Electrons at fillings 2/11, 1/3 and 1/2 of graphene's N = 3 Landau level, with Rytova–Keldysh screening

Spin-polarized electrons on the infinite plane are confined to graphene's N = 3 Landau level, with ν particles per flux quantum. Lengths are in magnetic lengths ℓ, and energies in e²/ℓ. The sheet is polarizable, with screening length 1. The pair potential is v(r) = ∫₀^∞ exp(−z) dz/√(r² + z²), with transform v̂(k) = 2π/(k(1 + k)). The level's form factor is F = 1 − (5/4)x + (1/4)x² − (1/96)x³, with x = k². We bound ε, the least interaction energy per particle less the uniform mean field, in this projected model.

Bounds are rounded outwards: lower ones and their terms down, and upper ones (the trial states' energies) up. Gaps and percentages come from the printed numbers.

The guiding centres Rⱼ have a structure factor s = ⟨|Σⱼ exp(ik·Rⱼ)|²⟩/N ≥ 0, averaged over angles and without the mean density's peak. Write x = k² and [f] = ∫s f exp(−x/2) dx. A particle has on average aₘ = 2ν − 2(−1)ᵐ + [Lₘ] ≥ 0 partners of relative angular momentum m, with Laguerre's Lₘ(x). The statistics make aₘ = 0 for even m. With U = (1 − (5/4)x + (1/4)x² − (1/96)x³)² v̂/(4π), ε = ε₀ + [U]/2, where ε₀ = −½∫U exp(−x/2) dx = −0.213191, rounded down. Since s ≥ 0, any W ≤ U has [W] ≤ [U]. A certificate is a W whose moment the constraints bound from below. Interval arithmetic proves each inequality for all x > 0.

Those are the pair constraints. For three-fermion operators O, ⟨O†O + OO†⟩ ≥ 0 gives matrix conditions on the same unknowns. T2 is for a pair with odd m and a hole with angular momentum j about it, up to some m + j. Its diagonal is aₘ/4 + [ψ] ≥ 1, where ψ = 2(i!/(i + l)!) xˡ Lᵢ⁽ˡ⁾(x)² exp(−x/2), i = min(m, j) and l = |m − j|. T1 is for three particles, up to some total angular momentum, and starts with 3a₁ + a₃ ≥ 16 − 16/(3ν).

ν = 2/11.
W = 0.0245L₀ + 0.0074L₂ + 0.008L₃ + 0.0129L₄ + 0.0123L₅ + 0.0069L₆ + 0.0022L₇ = 0.0742 − 0.2087x + 0.3815x²/2 − 0.3976x³/6 + 0.2549x⁴/24 − 0.0999x⁵/120 + 0.0223x⁶/720 − 0.0022x⁷/5040 ≤ U

x | 0.5 | 1 | 2 | 4.2 | 7 | 9.9 | 15
U | 0.07881 | 0.00003 | 0.04983 | 0.02994 | 0.04455 | 0.3496 | 0.2962
W | 0.00989 | −0.00020 | 0.03489 | 0.02975 | 0.02374 | 0.3496 | −0.07605

So [W] = 0.0584 − 0.1484ν + 0.008a₃ + 0.0123a₅ + 0.0022a₇, and ε ≥ −0.21320 + 0.01570 = −0.19750.

ν = 1/3. Use T2 for m = 3 and j = 2, with ψ = (2/3)x(3 − 3x + (1/2)x²)² exp(−x/2). The optimum with pair constraints alone violates it, with a₃/4 + [ψ] = 0.847.
W = 0.01265L₀ + 0.00259L₂ + 0.0066475L₃ + 0.00806L₄ + 0.00575L₅ + 0.00267L₆ + 0.00037L₇ + 0.01287ψ = 0.0387375 − 0.1047225x + 0.1762125x²/2 − 0.1627375x³/6 + 0.08981x⁴/24 − 0.02954x⁵/120 + 0.00526x⁶/720 − 0.00037x⁷/5040 + 0.01287ψ ≤ U

x | 0.5 | 1 | 2 | 5.1 | 9.3 | 15
U | 0.07881 | 0.00003 | 0.04983 | 0.00439 | 0.2777 | 0.2962
W | 0.01406 | −0.00020 | 0.02350 | 0.00433 | 0.2775 | 0.2875

So [W] = 0.039275 − 0.077475ν + 0.00343a₃ + 0.00575a₅ + 0.00037a₇ + 0.01287(a₃/4 + [ψ] − 1), and ε ≥ −0.21320 + 0.00672 = −0.20648.

ν = 1/2. Use T2 for m = 3 and j = 2, with ψ = (2/3)x(3 − 3x + (1/2)x²)² exp(−x/2). The optimum with pair constraints alone violates it, with a₃/4 + [ψ] = 0.841.
W = 0.00443L₀ − 0.00103L₂ + 0.004175L₃ + 0.00438L₄ + 0.00262L₅ + 0.00096L₆ + 0.00005L₇ + 0.0167ψ = 0.015585 − 0.047195x + 0.079425x²/2 − 0.068845x³/6 + 0.03363x⁴/24 − 0.00943x⁵/120 + 0.00131x⁶/720 − 0.00005x⁷/5040 + 0.0167ψ ≤ U

x | 0.5 | 0.9 | 2 | 4 | 7 | 10 | 16.1
U | 0.07881 | 0.00132 | 0.04983 | 0.03704 | 0.04455 | 0.3611 | 0.1210
W | 0.01201 | 0.00096 | 0.01646 | 0.01943 | 0.04446 | 0.3120 | 0.1191

So [W] = 0.02049 − 0.03117ν + 0.00262a₅ + 0.00005a₇ + 0.0167(a₃/4 + [ψ] − 1), and ε ≥ −0.21320 + 0.00245 = −0.21075.

Upper bounds come from Hartree–Fock states. Uniform occupation gives νε₀, and each density wave adds its direct energy less its exchange.

State | ν = 2/11 | ν = 1/3 | ν = 1/2
uniform occupation | −0.0387 | −0.0710 | −0.1065
stripes | −0.1648 (period 6.7) | −0.1836 (period 6.6) | −0.1933 (period 6.7)
triangular Wigner crystal | −0.1793 | −0.1737 | −0.1852
triangular crystal of 2-particle bubbles | −0.1755 | −0.1872 | −0.1853
triangular crystal of 3-particle bubbles | −0.1417 | −0.1897 | −0.1919
triangular crystal of 4-particle bubbles | −0.0969 | −0.1782 | −0.1934
triangular crystal of 5-particle bubbles | – | −0.1595 | −0.1902

Optimized lower bounds follow, first from the pair constraints up to a given m, and last with one group of them left out.

Constraints | ν = 2/11 | ν = 1/3 | ν = 1/2 | Time
s ≥ 0 alone | −0.2132 | −0.2132 | −0.2132 | –
m ≤ 1 | −0.2132 | −0.2132 | −0.2132 | 0.2 s
m ≤ 3 | −0.2132 | −0.2132 | −0.2132 | 0.2 s
m ≤ 5 | −0.2088 | −0.2112 | −0.2128 | 0.08 s
m ≤ 7 | −0.1974 | −0.2072 | −0.2117 | 0.1 s
m ≤ 11 | −0.1954 | −0.2071 | −0.2111 | 0.2 s
m ≤ 15 | −0.1954 | −0.2071 | −0.2111 | 0.2 s
m ≤ 19 | −0.1953 | −0.2071 | −0.2111 | 0.2 s
pairs and T1 to 15 | −0.1953 | −0.2071 | −0.2059 | 0.2 s
pairs and T2 to 4 | −0.1953 | −0.2060 | −0.2110 | 0.2 s
pairs and T2 to 10 | −0.1951 | −0.2029 | −0.2057 | 0.4 s
pairs and T1 to 15 and T2 to 16 | −0.1947 | −0.2024 | −0.2049 | 1.3 s
m ≤ 19 without the statistics' zeros | −0.1953 | −0.2071 | −0.2115 | –
m ≤ 19 without aₘ ≥ 0 | −0.2130 | −0.2130 | −0.2131 | –

With gaps relative to the best trial state's gain over uniform occupation:
At ν = 2/11, −0.1947 ≤ ε ≤ −0.1793 (11%); T1 and T2 close 3.8% of the gap that pairs leave.
At ν = 1/3, −0.2024 ≤ ε ≤ −0.1897 (11%); T1 and T2 close 27% of the gap that pairs leave.
At ν = 1/2, −0.2049 ≤ ε ≤ −0.1934 (13%); T1 and T2 close 35% of the gap that pairs leave.

The first amplitudes at the relaxations' optima are uncertified, and 0 means under 0.0005.

m | 1 | 3 | 5 | 7
pseudopotential Vₘ | 0.306 | 0.268 | 0.237 | 0.198
ν = 2/11: aₘ with pair constraints | 0.22 | 0 | 0 | 0
with T1 and T2 | 0.27 | 0 | 0 | 0
in the best trial state | 0.01 | 0.09 | 0.46 | 1.09
ν = 1/3: aₘ with pair constraints | 1.61 | 0 | 0 | 0
with T1 and T2 | 1.38 | 0.35 | 0 | 1.61
in the best trial state | 1.51 | 0.60 | 0.45 | 0.94
ν = 1/2: aₘ with pair constraints | 2.21 | 1.28 | 0 | 2.74
with T1 and T2 | 2.00 | 1.24 | 1.05 | 2.36
in the best trial state | 1.92 | 1.53 | 1.59 | 1.75